Which solvable potential comes closest to a power plus a logarithm?

In the continuum in three dimensions, H = −∇² + V(r) (ħ = 1, mass ½), with V(r) = ln r − 1/r. With n radial nodes, bound the levels (n = 2, ℓ = 1), (n = 0, ℓ = 4), (n = 3, ℓ = 0) and (n = 2, ℓ = 3) by pointwise comparison with solvable potentials. Errors, in brackets, are relative to the kinetic energy.

Bounds are rounded outwards (lower ones down, upper ones up). Errors and the gap come from the printed numbers.

Let U be V plus the centrifugal term. If U − W ≥ c everywhere, min–max puts each level above c plus W's level, and U − W ≤ c puts it below. Each c is proved in interval arithmetic, for rounded parameters. Only some of the forms tried are listed. On each side the last is the best, leaving aside any that barely improves on a simpler one. Errors are measured from the middle of the node count's interval.

For n = 2, ℓ = 1, U = ln r − 1/r + 2/r², and a validated node count gives 2.3075 < E < 2.3076, with a kinetic energy near 0.596.
- The Coulomb form, W = s(s − 1)/r² − b/r, has the level −b²/(2n + 2s)². With s = 2 and b = 6.15: W = 2/r² − 6.15/r and U − W ≥ 2.6389, tightest at r ≈ 5.1. Adding −(6.15/8)² ≈ −0.5910 gives E ≥ 2.047 (44%).
- The Pöschl–Teller form, W = α²s(s − 1)/sinh²(αr) − α²b(b + 1) sech²(αr), has the level −α²(b − s − 2n)² if b > s + 2n. With α = 0.18, s = 1.43 and b = 7.81: W = 0.01992276/sinh²(0.18r) − 2.22931764 sech²(0.18r) and U − W ≥ 2.4274, tightest at r ≈ 1.4 and 8.4. Adding −(0.18·2.38)² ≈ −0.1835 gives E ≥ 2.243 (11%).
- From below, the search found no gain from moving s away from 2 in the Coulomb form.
- The oscillator form, W = s(s − 1)/r² + b²r², has the level b(4n + 2s + 1). With s = 2 and b = 0.0847: W = 2/r² + 0.00717409r² and U − W ≤ 1.5056, tightest at r ≈ 8.8. Adding 0.0847·13 ≈ 1.1011 gives E ≤ 2.607 (50%).
- The trigonometric Rosen–Morse form, W = s(s − 1)α²/sin²(αr) − bα cot(αr), has the level −b²/(2n + 2s)² + α²(n + s)² inside a wall at π/α. With α = 0.15, s = 2.6 and b = 5.25: W = 0.0936/sin²(0.15r) − 0.7875 cot(0.15r) and U − W ≤ 2.1893, tightest at r ≈ 1.5 and 9.1. Adding 0.69² − (5.25/9.2)² ≈ 0.1505 gives E ≤ 2.340 (5.4%).
- From above, the search found no gain from moving s away from 2 in the oscillator form.
The gap is 16%. This is how far the two best curves lie from U:
r | 1.2 | 4 | 8.4 | 10 | 13
probability inside r | 2% | 15% | 50% | 79% | 99%
Pöschl–Teller, below | 0.019 | 0.182 | 0.00003 | 0.024 | 0.153
trigonometric Rosen–Morse, above | 0.044 | 0.071 | 0.002 | 0.005 | 0.112

For n = 0, ℓ = 4, U = ln r − 1/r + 20/r², and a validated node count gives 2.35136 < E < 2.35137, with a kinetic energy near 0.576.
- Coulomb, with s = 5 and b = 7.56: W = 20/r² − 7.56/r and U − W ≥ 2.8809, tightest at r ≈ 6.6. Adding −(7.56/10)² ≈ −0.5715 gives E ≥ 2.309 (7.4%).
- Pöschl–Teller, with α = 0.12, s = 4.19 and b = 9.45: W = 0.19247184/sinh²(0.12r) − 1.422036 sech²(0.12r) and U − W ≥ 2.74612, tightest at r ≈ 4.7 and 8.3. Adding −(0.12·5.26)² ≈ −0.39841 gives E ≥ 2.3477 (0.64%).
- Oscillator, with s = 5 and b = 0.103: W = 20/r² + 0.010609r² and U − W ≤ 1.2856, tightest at r ≈ 7.3. Adding 0.103·11 ≈ 1.1330 gives E ≤ 2.419 (12%).
- Trigonometric Rosen–Morse, with α = 0.1, s = 5.94 and b = 8.89: W = 0.293436/sin²(0.1r) − 0.889 cot(0.1r) and U − W ≤ 2.56034, tightest at r ≈ 5.2 and 8.7. Adding 0.594² − (8.89/11.88)² ≈ −0.20714 gives E ≤ 2.3532 (0.32%).

For n = 3, ℓ = 0, U = ln r − 1/r, and a validated node count gives 2.4033 < E < 2.4034, with a kinetic energy near 0.601.
- Coulomb, with s = 1 and b = 6.16: W = −6.16/r and U − W ≥ 2.6409, tightest at r ≈ 5.2. Adding −(6.16/8)² ≈ −0.5929 gives E ≥ 2.048 (59%).
- Pöschl–Teller, with α = 0.25, s = 0.62 and b = 7.79: W = −0.014725/sinh²(0.25r) − 4.27963125 sech²(0.25r) and U − W ≥ 2.2575, tightest at r ≈ 0.35 and 8.1. Adding −(0.25·1.17)² ≈ −0.0856 gives E ≥ 2.171 (39%).
- Oscillator, with s = 1 and b = 0.0732: W = 0.00535824r² and U − W ≤ 1.667, tightest at r ≈ 10. Adding 0.0732·15 ≈ 1.0980 gives E ≤ 2.765 (60%).
- Trigonometric Rosen–Morse, with α = 0.16, s = 1.63 and b = 4.21: W = 0.02628864/sin²(0.16r) − 0.6736 cot(0.16r) and U − W ≤ 2.1568, tightest at r ≈ 0.86 and 10. Adding 0.7408² − (4.21/9.26)² ≈ 0.3421 gives E ≤ 2.499 (16%).

For n = 2, ℓ = 3, U = ln r − 1/r + 12/r², and a validated node count gives 2.6908 < E < 2.6909, with a kinetic energy near 0.562.
- Coulomb, with s = 4 and b = 8.97: W = 12/r² − 8.97/r and U − W ≥ 3.0756, tightest at r ≈ 8.0. Adding −(8.97/12)² ≈ −0.5588 gives E ≥ 2.516 (31%).
- Pöschl–Teller, with α = 0.1, s = 3.05 and b = 12.6: W = 0.062525/sinh²(0.1r) − 1.7136 sech²(0.1r) and U − W ≥ 2.9762, tightest at r ≈ 3.5 and 13. Adding −(0.1·5.55)² ≈ −0.3080 gives E ≥ 2.668 (4.1%).
- Oscillator, with s = 4 and b = 0.0641: W = 12/r² + 0.00410881r² and U − W ≤ 1.8121, tightest at r ≈ 12. Adding 0.0641·17 ≈ 1.0897 gives E ≤ 2.902 (38%).
- Trigonometric Rosen–Morse, with α = 0.091, s = 5.07 and b = 9.02: W = 0.1708776069/sin²(0.091r) − 0.82082 cot(0.091r) and U − W ≤ 2.695, tightest at r ≈ 3.7 and 13. Adding 0.64337² − (9.02/14.14)² ≈ 0.0070001 gives E ≤ 2.703 (2.2%).

By these comparisons, the step from (n = 2, ℓ = 1) up to (n = 0, ℓ = 4) is between 0.007 and 0.12, which proves their order.